Stacking of close-packed layers, with V₂, V₃, V₄ and V₅

An infinite stack of close-packed layers has each layer in position A, B or C, unlike the one below. Let δₖ be 1 if layers i − k and i have the same position, and 0 otherwise. The energy is the sum over i of w = V₂δ₂ + V₃δ₃ + V₄δ₄ + V₅δ₅. Bound the least energy per layer, E₀, over all sequences, for (V₂, V₃, V₄, V₅) = (2, 4, 3, 6), (3, 1, −1, −1) and (−3, −2, 1, 1).

Call a layer h if its two neighbours have the same position, and c otherwise. Then δ₂ = 1 after h, δ₃ = 1 after cc, δ₄ = 1 after chc, hch or hhh and δ₅ = 1 after ccch, cchh, chhc, hccc or hhcc. A sequence is a walk v → v′ on 8 states, the last three symbols, and w(x) is the cost of appending x. For any function u, u(v′) − u(v) telescopes, so E₀ ≥ min [w + u(v′) − u(v)] over all steps. Any cycle's mean cost is an upper bound, and the best u reaches the minimum mean cycle.

For (2, 4, 3, 6), no step is cheaper than appending c to hhh, so E₀ ≥ 0. Howard's policy iteration chooses one step p from each state, at first the cheapest. It keeps the best cycle, reroutes the states that miss it, and solves u(v) = w − (cycle mean) + u(v′) along p. The next round takes the steps of least w + u(v′). The table gives each round's p, after rerouting, and its u.

v | w(c) | w(h) | p₁ | u₁
ccc | 4 | 8 | h | 5
cch | 3 | 8 | c | 0
chc | 4 | 5 | c | 0
chh | 6 | 5 | h | 1
hcc | 10 | 2 | h | −1
hch | 3 | 2 | c | 0
hhc | 10 | 5 | h | 2
hhh | 0 | 5 | c | −1

Round 1: repeating (cch) = 6H gives E₀ ≤ 3. Take u = u₁. Then no excess Δ = w + u(v′) − u(v) − 3 is negative:

v | u | Δ(c) | Δ(h)
ccc | 5 | 1 | 0
cch | 0 | 0 | 6
chc | 0 | 0 | 2
chh | 1 | 4 | 0
hcc | −1 | 13 | 0
hch | 0 | 0 | 0
hhc | 2 | 4 | 0
hhh | −1 | 0 | 2

Δ vanishes along cch → chc → hcc → cch, which repeats (cch), the polytype 6H with layers ABCACB, so E₀ = (V₂ + V₃ + V₄)/3 = 3. The only other such cycle, (chhh) = 8H, shares no state with it, so there is no residual entropy. Now vary V₄ alone. As E₀ is concave, certificates at the crossings and limits (not shown) prove the whole table.

a ground state | E₀ | range
(ch) = 4H | 1 + V₄ | V₄ ≤ 1
(chhh) = 8H | (3 + V₄)/2 | 1 ≤ V₄ ≤ 3
(cch) = 6H | (6 + V₄)/3 | 3 ≤ V₄ ≤ 6
(c) = 3C | 4 | V₄ ≥ 6

For (3, 1, −1, −1), no step is cheaper than appending c to cch, so E₀ ≥ −1.

v | w(c) | w(h) | p₁ | u₁ | p₂ | u₂
ccc | 1 | 2 | c | 0 | h | 0
cch | −1 | 2 | c | −3 | c | −3/2
chc | 1 | 2 | c | −1 | h | 0
chh | −1 | 2 | c | −4 | c | −5/2
hcc | 0 | 3 | c | −1 | c | −1/2
hch | −1 | 3 | c | −3 | c | −3/2
hhc | 0 | 2 | c | −2 | c | −1
hhh | 0 | 2 | c | −3 | c | −3/2

Gaps are relative to the full range of the energy per layer, from the minimum to the maximum mean cycle, 3/2.
Round 1: repeating (c) = 3C gives E₀ ≤ 1. The worst step, ccc → cch, gives E₀ ≥ 2 − 3 = −1, a gap of 133%.
Round 2: repeating (hc) = 4H gives E₀ ≤ 1/2. Take u = u₂. Then no excess Δ = w + u(v′) − u(v) − 1/2 is negative:

v | u | Δ(c) | Δ(h)
ccc | 0 | 1/2 | 0
cch | −3/2 | 0 | 1/2
chc | 0 | 0 | 0
chh | −5/2 | 0 | 5/2
hcc | −1/2 | 0 | 3/2
hch | −3/2 | 0 | 3/2
hhc | −1 | 0 | 1
hhh | −3/2 | 0 | 3/2

Δ vanishes along hch → chc → hch, which repeats (ch), the polytype 4H with layers ABCB, so E₀ = (V₂ + 2V₄)/2 = 1/2. Other cycles, such as (ccch) = 8H, have no excess either. In all, 6 steps on 5 states lie on such cycles. The largest eigenvalue of their adjacency matrix is the root 1.2720 of x⁴ − x² − 1, whose logarithm, 0.241, is the residual entropy per layer. Now vary V₅ alone.

a ground state | E₀ | range
(ccchh) = 5H | (8 + 5V₅)/5 | V₅ ≤ −6/5
(ccch) = 8H | (2 + V₅)/2 | −6/5 ≤ V₅ ≤ −1
(ch) = 4H | 1/2 | V₅ ≥ −1

For (−3, −2, 1, 1), no step is cheaper than appending h to hcc, so E₀ ≥ −3.

v | w(c) | w(h) | p₁ | u₁ | p₂ | u₂
ccc | −2 | −2 | c | 0 | c | 0
cch | 1 | −2 | c | 4 | c | 4
chc | −2 | −2 | c | 1 | c | 1
chh | 1 | −2 | h | 4 | h | 4
hcc | −1 | −3 | c | 1 | c | 1
hch | 1 | −3 | c | 4 | h | 3
hhc | −1 | −2 | c | 2 | c | 2
hhh | 0 | −2 | c | 4 | c | 4

Gaps are relative to the full range, 3/2.
Round 1: repeating (c) = 3C gives E₀ ≤ −2. The worst step, hch → chh, gives E₀ ≥ −3 + 4 − 4 = −3, a gap of 67%.
Round 2: repeating (c) = 3C gives E₀ ≤ −2. Take u = u₂. Then no excess Δ = w + u(v′) − u(v) + 2 is negative:

v | u | Δ(c) | Δ(h)
ccc | 0 | 0 | 4
cch | 4 | 0 | 0
chc | 1 | 0 | 2
chh | 4 | 1 | 0
hcc | 1 | 0 | 2
hch | 3 | 1 | 0
hhc | 2 | 0 | 1
hhh | 4 | 0 | 0

Δ vanishes along ccc → ccc, which repeats (c), the polytype 3C with layers ABC, so E₀ = V₃ = −2. The only other such cycle, (h) = 2H, shares no state with it, so there is no residual entropy. Now vary V₃ alone.

a ground state | E₀ | range
(c) = 3C | V₃ | V₃ ≤ −2
(h) = 2H | −2 | V₃ ≥ −2